The Ising ferromagnet in a field on a three-dimensional net with coordination 4 and 8, from its Lee–Yang zeros

The infinite net has sites A and B in each cell (r₁,r₂,r₃). The bonds are A–A(1,0,0), A–A(0,0,1), A–B, A–B(1,0,0), A–B(0,1,0), A–B(0,0,−1) and their translates, where a bare letter means cell 0. Relative to all spins up, each bond of unlike spins has weight u = e^(−2βJ) = 2/3, and each down spin z = e^(−2βh) = 1/3. Bound p = lim (ln Z)/N per site.

Bounds, including that on the zeros' angle, are rounded outwards (lower ones down, upper ones up). Gaps come from the printed numbers.

By Lee and Yang all zeros lie at z = e^(iθ), so p is the mean of g(x) = ½ ln(4/9 + (1/3)x) over x = 2 − 2cos θ in [0, 4], and g's derivatives alternate in sign. The cluster expansion p = Σ bₖzᵏ gives cₖ = ⟨cos kθ⟩ = −k bₖ, and then ⟨x⟩ = 2 − 2c₁, ⟨x²⟩ = 6 − 8c₁ + 2c₂, and so on.

A cell has one site of coordination 4 and one site of coordination 8, six bonds, two triangles and three four-rings. Expanding the density of down spins on Weitz's tree of self-avoiding walks gives, per cell of two sites:
2b₁ = u⁴ + u⁸, so c₁ = −776/6561
2b₂ = −(1/2)u⁸ + 4u¹⁰ − 4u¹² + 2u¹⁴ − (5/2)u¹⁶, so c₂ ≈ −0.02207
2b₃ = (19/3)u¹² − 14u¹⁴ + 26u¹⁶ − 42u¹⁸ + 30u²⁰ − 16u²² + (31/3)u²⁴, so c₃ ≈ −0.02928
2b₄ = 4u¹⁴ − (49/4)u¹⁶ + 81u¹⁸ − 241u²⁰ + 358u²² − 431u²⁴ + 423u²⁶ − 248u²⁸ + 118u³⁰ − (209/4)u³², so c₄ ≈ −0.01677
2b₅ = u¹⁶ + 14u¹⁸ + (461/5)u²⁰ − 569u²² + 1550u²⁴ − 3423u²⁶ + 5464u²⁸ − 6085u³⁰ + 5582u³² − 4145u³⁴ + 2096u³⁶ − 872u³⁸ + (1476/5)u⁴⁰, so c₅ ≈ −0.01558
2b₆ = 37u²⁰ + 30u²² − (2881/6)u²⁴ + 2766u²⁶ − 12067u²⁸ + (93349/3)u³⁰ − 56264u³² + 82455u³⁴ − (287047/3)u³⁶ + 86377u³⁸ − 65063u⁴⁰ + (119573/3)u⁴² − 17813u⁴⁴ + 6520u⁴⁶ − (10739/6)u⁴⁸, so c₆ ≈ −0.01220

For k = 0, 1, …, the moments mₖ = ⟨xᵏ⟩ begin 1, 14674/6561, then about 6.90205, 23.3419, 82.4456, 298.709. The means of (4 − x)xᵏ begin 11570/6561, then about 2.04414, 4.26628, 10.9221, 31.0737. These means, and the rules and series below, use the unrounded cₖ.

A Gauss, Radau or Lobatto rule replaces the spectrum by a few weighted nodes with the same moments up to order K, fixing none, one or both ends of x's range as nodes. The others are the roots of a polynomial that is orthogonal under the weight which vanishes at those ends. The rule integrates a Hermite interpolant of g, whose remainder has one sign, so rules with a node at 0 give lower bounds and the others upper bounds.
K = 1: Lobatto gives 0.4409 g(0) + 0.5591 g(4) ≈ −0.179 + 0.161, so p ≥ −0.018.
   Gauss gives g(2.2365), so p ≤ 0.087.
K = 2: Radau gives 0.2753 g(0) + 0.7247 g(3.086) ≈ −0.112 + 0.140, so p ≥ 0.028.
   Radau gives 0.6208 g(1.159) + 0.3792 g(4) ≈ −0.0575 + 0.1091, so p ≤ 0.052.
K = 3: Lobatto gives 0.1960 g(0) + 0.5120 g(2.087) + 0.2920 g(4) ≈ −0.0795 + 0.0336 + 0.0840, so p ≥ 0.0381.
   Gauss, from the roots of x² − 4.161x + 2.404, gives 0.4437 g(0.6932) + 0.5563 g(3.468) ≈ −0.0870 + 0.1308, so p ≤ 0.0438.
K = 4: Radau, from the roots of x² − 5.0988x + 5.2985, gives 0.1504 g(0) + 0.39263 g(1.4535) + 0.4570 g(3.645) ≈ −0.0610 − 0.0145 + 0.1157, so p ≥ 0.0402.
   Radau, from the roots of x² − 3.15101x + 1.23328, gives 0.3417 g(0.4579) + 0.4233 g(2.693) + 0.2350 g(4) ≈ −0.0881 + 0.0623 + 0.0676, so p ≤ 0.0418.

Gaps are relative to the last row's midpoint, p ≈ 0.0411.
K | p ≥ | p ≤ | gap/p
5 | 0.04086 | 0.04129 | 1.0%
6 | 0.04101 | 0.04114 | 0.32%
7 | 0.041063 | 0.041098 | 0.085%
These rules and 7 exact moments took 2 s. Up to K = 1 the lower rules don't beat the trivial p ≥ 0. The cluster expansion begins with about 0.03942 + 0.001226 + 0.0003614 + 5.175×10⁻⁵ ≈ 0.04106. Over a range of z, until the bounds grow wide, K = 7 gives:
z | p ≥ | p ≤
1/10 | 0.011948 | 0.011949
1/4 | 0.030429 | 0.030433
1/3 | 0.041063 | 0.041098
1/2 | 0.06308 | 0.06393
3/4 | 0.090 | 0.111

The magnetization is M = ⟨(8/9)/(4/9 + (1/3)x)⟩. That function's derivatives have the opposite signs, so the K = 7 rules swap sides and give 0.91322 ≤ M ≤ 0.91377. The lowest node of the upper rule for p, x = 0.1873, proves that zeros come within 0.437 radians of z = 1.